Lower bounds from spin-reflection positivity for a C₁₁H₁₁ radical with one hexagon in the Pariser–Parr–Pople model

The molecule is C₁₁H₁₁, with the SMILES [CH2]C(=C)C1=CC(=C)C=CC1=C. Its 11 carbons, numbered in that order, have one π orbital each, and the 11 bonds are 1–2–3, 4–5–6–7, 8–9–10–11, 2–4, 4–10 and 6–8. The Hamiltonian is H = −t Σ hᵢⱼ + U Σ nᵢ↑nᵢ↓ + Σ Vᵢⱼ(nᵢ − 1)(nⱼ − 1), where hᵢⱼ = Σσ (c†ᵢσ cⱼσ + h.c.) hops along a bond. Here t = 2.4 eV and U = 11.26 eV. The geometry is idealized as flat, with bonds of 1.4 Å, regular rings, radial bonds from the rings and 120° angles in the chains; 1–2–4–5 is trans. The last sum has each pair of atoms once. At r Å apart, Vᵢⱼ is Ohno's form U/√(1 + (Ur/14.4)²) rounded to 0.01 eV, which at the shortest distances gives 7.59 eV at 1.40 Å, 5.25 eV at 2.425 Å and 4.68 eV at 2.80 Å.

E(M) is the lowest energy of this finite lattice model with 11 π electrons and Sᶻ = M, that is, with total spin at least M. We certify these energies and the spin gap.

Bounds are rounded outwards (lower ones down, upper ones up), unless marked ≈. Differences and percentages come from the printed numbers, and errors marked < are rounded up.

Atoms 1, 3, 4, 6, 9 and 11 form one sublattice, against five in the other, and we start from half the difference, M = 1/2. Exchange particles and holes for the down spins, with a sign on one sublattice. A state becomes a 462×462 matrix W, indexed by the occupations a of six up electrons and b of six down holes. H acts as L(W) = TW + WT + D∘W, where T is the spinless hopping, ∘ multiplies entries, and D(a, b) = ½Σᵢⱼ Vᵢⱼ(aᵢ − bᵢ)(aⱼ − bⱼ) with Vᵢᵢ = 11.26 eV. Moving one electron from atom 1 to 2 costs D = 11.26 − 7.59 = 3.67 eV. The matrix V has no eigenvalue below 1.64 eV, so the cross term −a·Vb is minus a Gram matrix.

Replacing a Hermitian W by |W| can't raise that term and changes no other, so some lowest state has W₀ ⪰ 0 (Lieb). If W ≻ 0 and L(W) ⪰ eW, then E(1/2) tr(W₀W) = tr(W₀L(W)) ≥ e tr(W₀W). This matrix form of Barta's bound needs only 462×462 factorizations for 213,444 amplitudes. The Hückel levels are ±5.532, ±4.065, ±3.394, ±2.047, ±0.721 and 0 eV. W = 1 has L(W) = 2T, so the lowest six give e ≈ 2×(−15.759) = −31.518 eV. The best determinant found gives −21.08347 eV and a converged Lanczos vector −22.44541 eV. Errors below are measured from the latter, as shares of the correlation energy between the two, 1.36194 eV.

The matrix exp(−βT) is a projected spin-density-wave state, and multiplying its entries by exp(−gD), a Jastrow factor, keeps it positive (β and g are in 1/eV). With tr W² = 1 and δ = 10⁻⁷ added to the diagonal, the largest e and the Rayleigh quotient bracket E(1/2) (a dash is below −100):

β | g = 0 | g = 0.02 | g = 0.05 | g = 0.07 | g = 0.1
0.3 | [−33, −20.3] | [−25.0, −20.1] | [−24.3, −19.5] | [−24.6, −19.1] | [−25.1, −18.2]
0.5 | [–, −21.3] | [−70, −21.57] | [−25.7, −21.65] | [−23.40, −21.53] | [−24.1, −21.1]
0.7 | [–, −21.1] | [–, −21.61] | [−38, −21.99] | [−25.4, −22.06] | [−24.1, −21.91]
1.5 | [–, −20.4] | [–, −21.1] | [−67, −21.82] | [−49, −22.08] | [−38, −22.19]
3 | [–, −20.0] | [–, −20.8] | [–, −21.62] | [–, −21.93] | [–, −22.12]
10 | [–, −19.9] | [–, −20.7] | [–, −21.57] | [–, −21.90] | [–, −22.10]

The best lower bound here, at β = 0.5 and g = 0.07, errs by 70%, and the best upper bound, at β = 1.5 and g = 0.1, by 19%. The latter state's own lower bound is worse than that of W = 1. Lanczos vectors grown from W = 1 needn't be positive, so δ is tuned for their lower bounds.

steps | least eigenvalue of W | δ | E(1/2) ≥ | error | E(1/2) ≤ | error
4 | −0.04 | 0.1 | −26.50 | 298% | −18.513 | 289%
8 | −0.009 | 0.1 | −23.86 | 104% | −21.968 | 35%
12 | −0.003 | 0.03 | −25.57 | 229% | −22.301 | 11%
16 | −0.002 | 0.03 | −26.07 | 266% | −22.398 | 3.5%
24 | −3×10⁻⁴ | 0.001 | −23.29 | 62% | −22.44482 | 0.043%
32 | −5×10⁻⁵ | 3×10⁻⁴ | −22.74 | 22% | −22.44536 | 0.0037%
48 | −2×10⁻⁷ | 10⁻⁵ | −22.4505 | 0.37% | −22.44541 | <0.0008%

After 109 Lanczos steps, W's eigenvalues begin 0.872, 0.355, 0.170, 0.129 and 0.120. With δ = 10⁻⁹ it proves −22.44542 ≤ E(1/2) ≤ −22.44541 eV, in 2.7 s. Other sectors go the same way.

M | size of W | free electrons | E(M) ≥ | E(M) ≤ | E(M) − E(M − 1)
1/2 | 462 | −31.518 | −22.4455 | −22.4454 | –
3/2 | 330 | −30.076 | −21.6022 | −21.6021 | [0.8432, 0.8434]
5/2 | 165 | −25.982 | −18.5755 | −18.5754 | [3.0266, 3.0268]
7/2 | 55 | −19.194 | −13.4131 | −13.4130 | [5.1623, 5.1625]
9/2 | 11 | −11.064 | −7.4545 | −7.4544 | [5.9585, 5.9587]
11/2 | 1 | 0.000 | 0.0000 | 0.0000 | [7.4544, 7.4545]

So the ground state is a doublet, and the lowest state of higher spin is 0.8432 to 0.8434 eV above it, against 1.442 eV for free electrons.